Bound states of a waveguide link with two leads

· ↑ ·
A B →
C D ·

A to D are unit squares. Each arrow continues its row or column to infinity. With hard walls, bound the eigenvalues λₙ of −∇² below the continuum.

Bounds are rounded outwards (lower ones down, upper ones up). Gaps and binding energies come from the printed numbers.

The leads are 1 wide, so the continuum's edge is π² = 9.869604. Cutting off the leads and separating these pieces, with Neumann conditions on all sides that aren't entirely wall, can only lower any level that lies below the edge:

piece | size | hard on | levels/π²
ABCD | 2×2 | left, bottom | (1/4)² + (1/4)² = 1/8; (1/4)² + (3/4)² = 5/8; (3/4)² + (1/4)² = 5/8; too high: (3/4)² + (3/4)² = 9/8

With three values below 1, at most three levels lie there. Hard walls around ABCD (2×2, with 1/2) prove at least one.

Cut each lead off. A hard wall at the cut raises the levels. A Robin wall with the coefficient κ = √(t − ε), where t is that lead's threshold, can only lower any level that lies below the energy ε. With ε at the edge, finite elements (Lehmann–Goerisch from below, Ritz from above) bracket the count:

lead kept, in widths | Robin levels ≥ | hard levels ≤ | count | time
0 | 2.536, 6.525, 11.63 | 4.935, 12.34 | 1 to 2 | 0.2 s
1/2 | 4.253, 8.239, 11.60 | 4.401, 9.409, 12.05 | 2 | 0.2 s
3/2 | 4.327, 8.579, 10.50 | 4.329, 8.686, 11.74 | 2 | 0.3 s

Putting ε at each level gives the lower bounds below, and trial tails that decay at the rate κ give the upper ones. Binding is the edge minus the upper bound.

n | κ | lower | upper | binding/edge | gap/binding
1 | 2.353 | 4.32806 | 4.32810 | 56.1% | 0.00072%
2 | 1.113 | 8.62891 | 8.62904 | 12.6% | 0.010%

So exactly two levels lie below the edge. The maps give the trial probabilities in percent (uncertified), with the sign of ψ, or ± where both signs matter.

n = 1, with 4% in the leads (rounding makes the sum 99%):
20 38
17 20

n = 2, with 30% in the leads (rounding makes the sum 101%):
 −7 +36
−21  −7